The vertical singlet–triplet gap of H₂NP, by partitioning

H₂NP is planar (yz), with N–P in that order along the twofold axis z. It has N–H = 1.02 Å, N–P = 1.70 Å and ∠HNP = 123°. Ĥ is the Coulomb Hamiltonian of 8 electrons (16 more are frozen) in 8 orbitals: 2b₂² 7a₁² 2b₁² 3b₂¹ 3b₁¹ of Hartree–Fock (ROHF) in cc-pVDZ, and the 3 virtual combinations closest to the STO-3G space. Its rounded integrals define a finite-basis problem, not the continuum one. Energies are in mEh, with totals counted from E(ROHF) = −396.320 Eh. The spin-averaged Fock levels are 2b₂ −665 (58% on N), 7a₁ −488 (67% on P), 2b₁ −447 (88% on N), 3b₂ −132 (98% on P), 3b₁ −93 (88% on P), 8a₁ 410 (54% on P), 9a₁ 613 (45% on H) and 4b₂ 640 (57% on H). Percentages are uncertified weights of orbitals on sets of like atoms and, below, of vectors in excitations i → a of the ROHF determinant (only the largest are listed). The active orbitals are then relaxed to minimize the mean energy of the two states below (CASSCF), and keep their names.

Bound G = E(triplet) − E(singlet) between the lowest states of each spin in these orbitals (labels in C₂v), from growing sets of perturbatively selected configurations. Bounds are rounded outwards. Widths are taken from the printed bounds; other table entries, intermediate steps and diagnostics use unrounded values.

As an exception, the bounds on G come from the printed bounds on the two energies. The Ritz bound U is rounded up.

Each set starts from the heaviest configuration in its spin's lowest state, as found by an untimed diagonalization. The kept configurations give a Ritz bound U, with residual r. Replacing Ĥ's block among the others by anything smaller gives a lower bound, as a small Schur complement. Two choices are a flat floor q, and a scaled diagonal U + κ(D − U), with D each configuration's mean energy. The best q and κ are found from that whole block, and proved by Cholesky factorizations. For small r, the scaled bound is usually about U − e₂/κ, where e₂ = Σr²/(D − U) is the second-order correction.

The singlet (480 ¹A₁ states) starts from 3b₁ → 3b₂. Its largest second-order terms are 10.2 (2b₂² 3b₁ → 3b₂ 4b₂²), 6.61 (7a₁ 2b₁ → 3b₂ 8a₁) and 5.09 (3b₂ → 3b₁). With a residual norm of 281.84 and q = 72, the flat bound is 49.29 − √(22.71² + 281.84²) ≈ −233.5.
kept | ms | U | ‖r‖ | q | flat bound | e₂ | κ | scaled bound | state that limits κ
1 | 110 | 26.6 | 282 | 72 | −233.5 | 61.3 | 0.32 | −107.7 | 87% 3b₂ → 3b₁
5 | 110 | 13.4 | 260 | 218 | −164.9 | 43.6 | 0.44 | −73.7 | 66% 2b₁ → 3b₂
16 | 82 | −15.7 | 164 | 455 | −70.8 | 15.4 | 0.51 | −45.8 | 31% 3b₂ 3b₁ → 8a₁ 9a₁
43 | 90 | −29.4 | 71.3 | 456 | −43.1 | 2.25 | 0.57 | −34.0 | 24% 3b₂ 3b₁ → 8a₁ 9a₁
102 | 100 | −31.37 | 36.3 | 485 | −34.35 | 0.499 | 0.62 | −32.23 | 18% 7a₁ 3b₂ 3b₁ → 8a₁ 4b₂²
216 | 180 | −31.824 | 12.9 | 1216 | −31.964 | 0.0519 | 0.63 | −31.911 | 14% 7a₁² 3b₂ 3b₁ → 8a₁ 9a₁ 4b₂²
With 102 kept, the scaled bound is 0.35 under the uncertified −31.878, and the flat one 2.5. Plain U − e₂ is no bound: with 5 kept it gives −30.2, above that −31.878.

The triplet (588 ³A₂ states) starts from ROHF's occupations. Its largest second-order terms are 10.2 (2b₂² → 4b₂²), 3.96 (2b₂ 7a₁ → 9a₁ 4b₂) and 3.75 (2b₂ 7a₁ → 8a₁ 4b₂). With a residual norm of 258.33 and q = 182, the flat bound is 92.45 − √(89.55² + 258.33²) ≈ −181.0.
kept | ms | U | ‖r‖ | q | flat bound | e₂ | κ | scaled bound | state that limits κ
1 | 160 | 2.9 | 258 | 182 | −181.0 | 42.1 | 0.48 | −76.1 | 78% 2b₁ → 3b₁
5 | 160 | −10.4 | 203 | 208 | −133.2 | 26.7 | 0.57 | −54.9 | 74% 2b₁ → 3b₁
18 | 170 | −17.1 | 178 | 408 | −83.4 | 19.8 | 0.62 | −48.5 | 52% 7a₁ → 8a₁
50 | 170 | −33.5 | 70.5 | 409 | −45.9 | 2.63 | 0.64 | −37.8 | 14% 2b₁ 3b₂ → 3b₁ 4b₂
122 | 220 | −35.83 | 34.6 | 462 | −38.66 | 0.454 | 0.67 | −36.57 | 26% 2b₁ 3b₂ 3b₁ → 8a₁ 9a₁ 4b₂
272 | 410 | −36.255 | 8.54 | 606 | −36.377 | 0.0266 | 0.67 | −36.297 | 31% 2b₁ 3b₂ 3b₁ → 8a₁ 9a₁ 4b₂
With 122 kept, the scaled bound is 0.29 under the uncertified −36.282, and the flat one 2.4. Ignoring the signs outside the kept 122, as Gershgorin's discs do, would cut κ from 0.67 to 0.35.

Factorizations show that no other symmetry of either spin in this space falls below its bound. Row by row, with the better lower bound, G lies in [−102.7, 110.6], [−68.3, 63.3], [−32.8, 28.7], [−8.4, 0.5], [−5.20, −3.60] and [−4.473, −4.344]. The last is [−0.1218, −0.1182] eV, with a width of 2.9% of the uncertified |G| = 4.404 mEh. In this space the triplet is lower, as row 5 is the first to show.

Varying N–P, with new orbitals and about 45% kept:
N–P | singlet | energy | triplet | energy | G
1.50 Å | ¹A₁, 95% 3b₁ → 3b₂ | [−8.51, −8.38] | ³A₂, 97% ROHF's occupations | [−0.437, −0.397] | [7.943, 8.113]
1.70 Å | ¹A₁, 91% 3b₁ → 3b₂ | [−31.911, −31.824] | ³A₂, 97% ROHF's occupations | [−36.297, −36.255] | [−4.473, −4.344]
2.00 Å | ¹A₁, 80% 3b₁ → 3b₂ | [−0.015, 0.058] | ³A₂, 93% ROHF's occupations | [−15.969, −15.925] | [−16.027, −15.910]
2.30 Å | ¹A₁, 54% 3b₁ → 3b₂ | [42.783, 42.848] | ³A₂, 83% ROHF's occupations | [27.594, 27.633] | [−15.254, −15.150]

So G is lower at 2.00 Å than at any other value shown, and it has opposite signs at 1.50 Å and 1.70 Å.